Lowest level of a ridge on a quantum well with 150 meV barriers

In this cross-section the outer rectangles reach to infinity. The inner column is 8 nm wide, and the inner rows, from the top, 6 and 8 nm high.

  1    2    3
  4   [5]   6
 [7]  [8]  [9]
 10   11   12

Brackets mark the well material, with V = 0 and effective mass m = 0.067. Elsewhere V = 150 meV and m = 0.084. Bound the lowest level E of −∇·c∇ + V in the plane, where c = (38.1/m) meV·nm², and its binding energy below the continuum of the quantum wells. Then bound the probabilities of some well-occupied rectangles.

Bounds, including those on the binding energy and probabilities, are rounded outwards (lower ones down, upper ones up). Gaps, binding energies and the probabilities' ranges come from the printed bounds.

In meV and nm, c = 568.7 in the well and 453.6 outside. Motion along any one column or row costs at least that line's one-dimensional lowest level ε.

line | well widths | ε ≥
column 1, 4, 7, 10 | 8 nm | 36.1
column 2, 5, 8, 11 | 14 nm | 16.5
column 3, 6, 9, 12 | 8 nm | 36.1
row 1, 2, 3 | no well | 150
row 4, 5, 6 | 8 nm | 36.1
row 7, 8, 9 | unbounded | 0
row 10, 11, 12 | no well | 150

The outermost lines put the continuum's edge between 36.1231 and 36.1232. With ε as the potential along the other axis, and the smaller c throughout, the adiabatic bound is E ≥ 28.7 by columns and 24.1 by rows. Hard walls around an 8 nm strip give E ≤ 568.7×π²/64 ≤ 87.8, too high to show binding.

Hersch's method gives each shared border its own number p, and adds p∫ψ² over that border to the energy on one side and −p∫ψ² on the other, which changes nothing in total. Each rectangle then separates into intervals with these Robin coefficients at their ends (c∂ψ/∂n + pψ = 0), and E is at least the lowest rectangle's level. The table gives each interval's two coefficients and its ground state, with rounded constants and coordinates measured within the rectangle, and adds up the exact levels, each rounded down.

rectangle | x ends: ground state | y ends: ground state | level ≥
1 | (open, −188): exp(0.414x) | (−134, open): exp(−0.295y) | 150 − 78.0 − 39.6 = 32.4
2 | (188, 188): sin(0.255x + 0.55) | (−258, open): exp(−0.569y) | 150 + 29.4 − 146.8 = 32.6
3 | (−188, open): exp(−0.414x) | (−134, open): exp(−0.295y) | 150 − 78.0 − 39.6 = 32.4
4 | (open, −132): exp(0.291x) | (−190, 134): cosh(0.420(6−y) + 0.87) | 150 − 38.5 − 80.0 = 31.5
5 | (132, 132): cos(0.209x − 0.84) | (−50, 258): sin(0.110(6−y) + 0.24) | 24.9 + 6.8 = 31.7
6 | (−132, open): exp(−0.291x) | (−190, 134): cosh(0.420(6−y) + 0.87) | 150 − 38.5 − 80.0 = 31.5
7 | (open, −42): exp(0.0739x) | (230, 190): sin(0.245y + 0.55) | −3.2 + 34.2 = 31.0
8 | (42, 42): cos(0.130x − 0.52) | (236, 50): sin(0.195y + 0.44) | 9.5 + 21.5 = 31.0
9 | (−42, open): exp(−0.0739x) | (230, 190): sin(0.245y + 0.55) | −3.2 + 34.2 = 31.0
10 | (open, −22): exp(0.0485x) | (open, −230): exp(0.507y) | 150 − 1.1 − 116.7 = 32.2
11 | (22, 22): cos(0.107x − 0.43) | (open, −236): exp(0.520y) | 150 + 5.1 − 122.8 = 32.3
12 | (−22, open): exp(−0.0485x) | (open, −230): exp(0.507y) | 150 − 1.1 − 116.7 = 32.2

Hence E ≥ 31.0, set by rectangles 7, 8 and 9. Subdividing tightens this. Each row below uses the optimal p on its grid for the lower bound, and Rayleigh–Ritz with piecewise biquadratic functions for the upper one. Those end in exponential tails.

parts per inner side | per open side | numbers p | lower | upper | gap/binding | time
1 | 1 | 17 | 31.25 | 33.67 | 62% | 5 ms
2 | 2 | 82 | 31.95 | 32.44 | 13% | 10 ms
4 | 4 | 356 | 32.154 | 32.234 | 2.1% | 30 ms
8 | 8 | 1480 | 32.204 | 32.225 | 0.54% | 0.1 s
16 | 17 | 6484 | 32.2188 | 32.2237 | 0.13% | 0.7 s

It binds by 3.8994 to 3.9044 meV (the table divides by the first), where the adiabatic bound allows 7.5 and the certificate 5.2.

Add a potential ±v where the ground state has probability P. As a trial state it gives E(±v) ≤ E ± vP, so with E ≤ 32.2237, Hersch's lower bounds on E(+v) and E(−v) confine P.

place | v | E(+v) ≥ | E(−v) ≥ | proved range of P | best trial state
8 | 1 | 32.5559 | 31.8428 | 33.2% to 38.1% | 35.7%
7 | 1 | 32.4204 | 31.9646 | 19.6% to 26.0% | 22.7%
5 | 2 | 32.4320 | 31.9638 | 10.4% to 13.0% | 11.6%
the barrier | 5 | 32.5586 | 31.8385 | 6.6% to 7.8% | 7.2%